One electron on the bare nuclei of C₂H₃FO (SMILES O/C=C\F)

The 7 nuclei of C₂H₃FO are fixed by this idealized Z-matrix, in bohr and degrees:
O1
C2 O1 2.6
C3 C2 2.5 O1 124
F4 C3 2.55 C2 121 O1 0
H5 O1 1.85 C2 107 C3 0
H6 C2 2.05 O1 112 H5 180
H7 C3 2.05 C2 127 O1 180
One nonrelativistic electron in ℝ³ has H = −½Δ − Σ Zᵢ/rᵢ in atomic units. We enclose the deepest levels of this ion, C₂H₃FO³¹⁺.

Bounds are rounded outwards (lower ones down, upper ones up). Percentages come from the printed numbers.

Near a nucleus Z, the other 6 attract by Φ + U₁ + U₂ + …, where the multipole Uₗ has the angular mean square (Mₗrˡ)²/(2l+1), so M₁ is the field. Its 1s level should be near e = −Z²/2 − Φ. Distances are shown rounded, but all sums use them unrounded.
O1: Φ = 6/2.6 + 6/4.50 + 9/5.27 + 1/1.85 + 1/3.87 + 1/6.43 ≈ 6.303, so e ≈ −38.303. The fields, 0.89 from C2, 0.32 from F4, 0.30 from C3, 0.29 from H5 and 2 more, combine to M₁ = 1.48; M₂ = 0.383 and M₃ = 0.182.
C2: Φ = 8/2.6 + 6/2.5 + 9/4.40 + 1/3.60 + 1/2.05 + 1/4.08 ≈ 8.535, so e ≈ −26.535. The fields, 1.2 from O1, 0.96 from C3, 0.47 from F4, 0.24 from H6 and 2 more, combine to M₁ = 1.23; M₂ = 0.614 and M₃ = 0.314.
C3: Φ = 8/4.50 + 6/2.5 + 9/2.55 + 1/4.55 + 1/4.02 + 1/2.05 ≈ 8.662, so e ≈ −26.662. The fields, 1.4 from F4, 0.96 from C2, 0.39 from O1, 0.24 from H7 and 2 more, combine to M₁ = 1.31; M₂ = 0.646 and M₃ = 0.344.
F4: Φ = 8/5.27 + 6/4.40 + 6/2.55 + 1/4.34 + 1/6.30 + 1/3.82 ≈ 5.888, so e ≈ −46.388. The fields, 0.92 from C3, 0.31 from C2, 0.29 from O1, 0.068 from H7 and 2 more, combine to M₁ = 1.50; M₂ = 0.425 and M₃ = 0.146.

Cutting space into disjoint balls and their exterior, with Neumann conditions, lowers every level. For a nucleus alone in a ball of radius d, the slopes of hydrogen's regular s and p solutions at Zd give floors, in units of Z²: F (d = 1.2) has its first two levels above −0.501×81 and −0.136×81; O (d = 1) has its first two levels above −0.501×64 and −0.159×64; C (d = 0.9) has its first two levels above −0.504×36 and −0.183×36; H (d = 0.5) has no level under −3.056. In F4's ball the others attract by at most Σ Z/(distance − 1.2) ≈ 8/4.07 + 6/3.20 + 6/1.35 + 1/3.14 + 1/5.10 + 1/2.62, which rounds up to 9.2. The exterior's potential is harmonic, so it is lowest on some ball's surface. For each ball, here are that attraction, the floors under its first two levels, and the floor under the potential on its surface.
ball | others | first | second | surface
O1 | 9.3 | −41.4 | −19.5 | −17.3
C2 | 12.6 | −30.8 | −19.2 | −19.3
C3 | 12.9 | −31.1 | −19.5 | −19.6
F4 | 9.2 | −49.8 | −20.3 | −16.7
H5 (the worst H) | 12.1 | −15.2 | – | −14.1
So at most 4 levels lie under ρ = −20.3, set by F4's second level, and the ground energy is at least −49.8, against −512 for the united atom.

With that count, Temple's lower bound lies about σ²/(−20.3 − e) under the energy of a trial function with variance σ². A plain 1s has σ² ≈ M₁²/Z² + 9M₂²/2Z⁴ + 45M₃²/Z⁶. The factor 1 + Σ Uₗ(1/(lZ²) + r/((l+1)Z)), over l ≤ L, cancels those multipoles and gains about 9M₁²/4Z⁴ + 15M₂²/2Z⁶ + 525M₃²/8Z⁸.
O1: σ² ≈ 1.48²/64 + 0.383²/910 + 0.182²/5825 ≈ 0.034, and with every remainder bounded it is at most 0.035, costing 0.035/18.0 = 0.0019. Polarizing gains 0.0012 + 4.2×10⁻⁶ + 1.3×10⁻⁷, and leaves σ² ≤ 0.00023, 2.0×10⁻⁵, 1.2×10⁻⁵ for L = 1, 2, 3.
C2: σ² ≈ 1.23²/36 + 0.614²/288 + 0.314²/1037 ≈ 0.043, and with every remainder bounded it is at most 0.045, costing 0.045/6.24 = 0.0072. Polarizing gains 0.0026 + 6.1×10⁻⁵ + 3.9×10⁻⁶, and leaves σ² ≤ 0.0016, 0.00022, 8.0×10⁻⁵ for L = 1, 2, 3.
C3: σ² ≈ 1.31²/36 + 0.646²/288 + 0.344²/1037 ≈ 0.049, and with every remainder bounded it is at most 0.050, costing 0.050/6.36 = 0.0079. Polarizing gains 0.0030 + 6.7×10⁻⁵ + 4.6×10⁻⁶, and leaves σ² ≤ 0.0018, 0.00027, 0.00011 for L = 1, 2, 3.
F4: σ² ≈ 1.50²/81 + 0.425²/1458 + 0.146²/11810 ≈ 0.028, and with every remainder bounded it is at most 0.028, costing 0.028/26.1 = 0.0011. Polarizing gains 0.00077 + 2.5×10⁻⁶ + 3.2×10⁻⁸, and leaves σ² ≤ 0.00016, 7.0×10⁻⁶, 4.7×10⁻⁶ for L = 1, 2, 3.

Lehmann's method treats the 4 functions together: if (H−λ)(H−ρ) is negative on the span of m of them, m levels lie between λ and ρ. Terms between sites are bounded by Cauchy–Schwarz. This and Ritz's upper bounds take 0.4 s of interval arithmetic. The table has each level's enclosure without polarization, its widths before rounding as L grows, and the best enclosure.
level | near | L=0 | widths at L=1, 2, 3 | best | width/Φ
1 | F4 | [−46.3887, −46.3875] | 6×10⁻⁶, 2×10⁻⁷, 2×10⁻⁷ | [−46.3883633, −46.3883631] | 3×10⁻⁶%
2 | O1 | [−38.3054, −38.3034] | 1×10⁻⁵, 1×10⁻⁶, 6×10⁻⁷ | [−38.3046448, −38.3046441] | 1×10⁻⁵%
3 | C3 | [−26.6700, −26.6621] | 0.0003, 6×10⁻⁵, 4×10⁻⁵ | [−26.66521, −26.66516] | 0.0006%
4 | C2 | [−26.5421, −26.5350] | 0.0003, 5×10⁻⁵, 3×10⁻⁵ | [−26.53775, −26.53771] | 0.0005%

The C levels spread over at least 0.127, from C3 up to C2. To more digits C3's e is in [−26.6621021, −26.6621020], so level 3 lies between 0.00305 and 0.00311 below it. The balls' −49.8 was 7.4% too low.